Landau levels with both Rashba and Dresselhaus coupling

An electron in the continuum plane has H = ½π² + 0.6(σ_xπ_y − σ_yπ_x) + ½(σ_xπ_x − σ_yπ_y) − 0.25σ_z, with π = p + ½(−y, x) for a field B = 1, Pauli matrices σ and ħ = m = e = 1. With n the Landau index, the parity (−1)ⁿσ_z is conserved. Enclose E, the second Landau level of parity +1.

Bounds, including intermediate ones, are rounded outwards (lower ones down, upper ones up). Relative gaps and percentages come from the printed numbers.

The state (n, σ_z) has energy (n + ½) − 0.25σ_z. The Rashba term joins (n, ↑) to (n + 1, ↓), with the squared element 2·1·0.6²(n + 1) = 0.72(n + 1). The Dresselhaus term joins (n, ↓) to (n + 1, ↑), with ½(n + 1). The sector is a chain with energies aᵢ and bonds bᵢ from i to i + 1:
i | n, spin | aᵢ | bᵢ²
0 | 0, ↑ | 0.25 | 0.72
1 | 1, ↓ | 1.75 | 1
2 | 2, ↑ | 2.25 | 2.16
3 | 3, ↓ | 3.75 | 2
4 | 4, ↑ | 4.25 | 3.6
5 | 5, ↓ | 5.75 | 3
6 | 6, ↑ | 6.25 | 5.04
7 | 7, ↓ | 7.75 | 4
8 | 8, ↑ | 8.25 | 6.48
9 | 9, ↓ | 9.75 | 5
10 | 10, ↑ | 10.25 | 7.92
11 | 11, ↓ | 11.75 | 6

Cutting the chain gives upper bounds. For lower bounds, Cauchy–Schwarz trades each bond b of the tail for shifts −w and −b²/w of its two sites. If the tail then stays above ε, there are at most as many levels below ε as negative pivots dᵢ = aᵢ − ε − bᵢ²/dᵢ₊₁.

Keep 5 sites, with w alternating between 0.87 and 0.66 from b₄ on. Site 5 becomes 5.75 − 0.66 − 3.6/0.87 ≥ 0.952, and site 6 becomes 6.25 − 0.87 − 3/0.66 ≥ 0.834. Every two sites these rise by 0.34 and 0.48. At ε = 0.806:
  d₄ = 3.444 − 0.87 ≈ 2.574
  d₃ = 2.944 − 2/2.574 ≈ 2.167
  d₂ = 1.444 − 2.16/2.167 ≈ 0.4472
  d₁ = 0.944 − 1/0.4472 ≈ −1.292
  d₀ = −0.556 + 0.72/1.292 ≈ 0.0013
With one negative pivot, E ≥ 0.806. The plain cut at ε = 0.846 has
  d₄ = 3.404
  d₃ = 2.904 − 2/3.404 ≈ 2.31646
  d₂ = 1.404 − 2.16/2.31646 ≈ 0.47154
  d₁ = 0.904 − 1/0.47154 ≈ −1.2167
  d₀ = −0.596 + 0.72/1.2167 ≈ −0.0042
With two negative pivots, E ≤ 0.846.

Keep 10 sites, with w alternating between 0.58 and 0.77 from b₉ on. Site 10 becomes 10.25 − 0.77 − 5/0.58 ≥ 0.85931034, and site 11 becomes 11.75 − 0.58 − 7.92/0.77 ≥ 0.88428571. Every two sites these rise by 0.28 and 0.13. At ε = 0.80820421:
  d₉ = 8.94179579 − 0.58 ≈ 8.3617958
  d₈ = 7.44179579 − 6.48/8.3617958 ≈ 6.6668426
  d₇ = 6.94179579 − 4/6.6668426 ≈ 6.3418116
  d₆ = 5.44179579 − 5.04/6.3418116 ≈ 4.6470702
  d₅ = 4.94179579 − 3/4.6470702 ≈ 4.29622775
  d₄ = 3.44179579 − 3.6/4.29622775 ≈ 2.603851386
  d₃ = 2.94179579 − 2/2.603851386 ≈ 2.173702799
  d₂ = 1.44179579 − 2.16/2.173702799 ≈ 0.448099687
  d₁ = 0.94179579 − 1/0.448099687 ≈ −1.28985049
  d₀ = −0.55820421 + 0.72/1.28985049 ≈ 0.000000020
With one negative pivot, E ≥ 0.80820421. The plain cut at ε = 0.80820512 has
  d₉ = 8.94179488
  d₈ = 7.44179488 − 6.48/8.9417949 ≈ 6.71710816
  d₇ = 6.94179488 − 4/6.71710816 ≈ 6.346300524
  d₆ = 5.44179488 − 5.04/6.346300524 ≈ 4.647631417
  d₅ = 4.94179488 − 3/4.647631417 ≈ 4.296304795
  d₄ = 3.44179488 − 3.6/4.296304795 ≈ 2.603865503
  d₃ = 2.94179488 − 2/2.603865503 ≈ 2.1737060529
  d₂ = 1.44179488 − 2.16/2.1737060529 ≈ 0.4481002647
  d₁ = 0.94179488 − 1/0.4481002647 ≈ −1.289848524
  d₀ = −0.55820512 + 0.72/1.289848524 ≈ −0.000000039
With two negative pivots, E ≤ 0.80820512.

In exact arithmetic, with gaps relative to the cyclotron energy 1:
sites | first w | lower | upper | relative gap | seconds
2 | 1.4 | 0.3 | 2.2 | 1.9 | 0.03
3 | 1.1 | 0.74 | 1.33 | 0.59 | 0.03
4 | 0.78 | 0.80 | 0.95 | 0.15 | 0.04
5 | 0.87 | 0.806 | 0.846 | 0.040 | 0.04
6 | 0.65 | 0.8081 | 0.8145 | 0.0064 | 0.03
8 | 0.61 | 0.80820 | 0.80832 | 1.2e-4 | 0.03
10 | 0.58 | 0.80820421 | 0.80820512 | 9.1e-7 | 0.04
12 | 0.57 | 0.8082042204 | 0.8082042249 | 4.5e-9 | 0.04

The eigenstate's weights on sites 0 to 9 are about 0.2028, 0.0878, 0.4372, 0.1999, 0.0589, 0.0115, 0.0016, 2.0e-4, 1.8e-5 and 1.7e-6 (uncertified). They give ⟨σ_z⟩ ≈ 0.401. Second-order perturbation theory from site 1 gives 1.75 + 0.72/1.5 − 1/0.5 ≈ 0.230, which is below the best lower bound by 58% of 1.

The first three levels of each parity:
parity | level | lower | upper
+1 | 1 | −0.24346 | −0.24345
+1 | 2 | 0.80820 | 0.80821
+1 | 3 | 2.00855 | 2.00856
−1 | 1 | −0.03671 | −0.03670
−1 | 2 | 0.98989 | 0.98990
−1 | 3 | 1.76486 | 1.76487
The ground level has parity +1, and the first gap lies between 0.20674 and 0.20676, against 0.5 without spin–orbit coupling.